Onsager's bound for 92 ions in a round harmonic trap

92 classical point ions move in three dimensions: 50 of kind A (charge q = 1, stiffness s = 1), 2 of kind B (charge q = 1, stiffness s = 2) and 40 of kind C (charge q = 1, stiffness s = 6). A pair at distance r has the energy qq′/r, and the trap gives each particle qsρ²/2, where ρ is its distance from the centre. A charge 4 of the same sign is fixed at the centre. Enclose the lowest energy E₀.

Bounds are rounded outwards (lower ones down, upper ones up). Percentage gaps come from the printed bounds.

Onsager's idea is to smear each charge over a ball of radius a. By Newton's theorem that can only lower the repulsions, and it adds the self-energy 3q²/(5a). The result is a charged fluid, whose energy is convex in its density, so it can't lie below the fluid's equilibrium.

The fluid. A layer that encloses the charge y balances at ρ³ = y/s, and adds (3/2)(sy²)^(1/3) per unit charge, whose integral is 0.9(sy⁵)^(1/3). Stiffer kinds lie inside, with empty gaps between them.
kind | y | ρ | energy
C | 4 to 44 | 0.874 to 1.943 | 880.354
B | 44 to 46 | 2.802 to 2.844 | 47.819
A | 46 to 96 | 3.583 to 4.579 | 1279.954
The total is 2208.127.

Smearing also raises a particle's trap energy by (3/10)qsa². The two costs are least at a³ = q/s, when the ball has the fluid's density, and then total 0.9q²/a. The table uses the unrounded a.
kind | a | cost each | cost in all
A | 1 | 0.9 | 45.000
B | 0.7937 | 1.13393 | 2.268
C | 0.5503 | 1.63541 | 65.416
Subtracting 112.684 gives E₀ ≥ 2095.44.

The best of 209 numerical descents gives 2095.44 ≤ E₀ ≤ 2102.35. Its particles lie at these ρ:
kind | fluid | crystal | 2a | median distance to the nearest particle of any kind
A | 3.58–4.58 | 50 at 4.05–4.12 | 2.00 | 2.00
B | 2.80–2.84 | 2 at 2.84 | 1.59 | 1.67
C | 0.87–1.94 | 3 at 1.07–1.20, 37 at 1.47–1.63 | 1.10 | 0.85

Overlapping balls account for 5.8% of the gap (uncertified, from unrounded values): 7 AA pairs within 2.00, the closest at 1.98 (under 0.1%) and 114 CC pairs within 1.10, the closest at 0.82 (5.8%). The rest is the smeared crystal's energy above the fluid's. Relative to the correlation energy, 105.8, by which the crystal undercuts the 2208.127 of the fluid, the gap is 6.5%. Other shapes, each at its best size, do no better:
smearing | lower bound | gap
hollow spheres | 2089.8 | 12%
Gaussian clouds | 2091.6 | 10%
balls of one radius, 0.679 | 2086.1 | 15%

By the virial theorem the trap holds a third of E₀, so in any ground state its energy is between 698.48 and 700.79.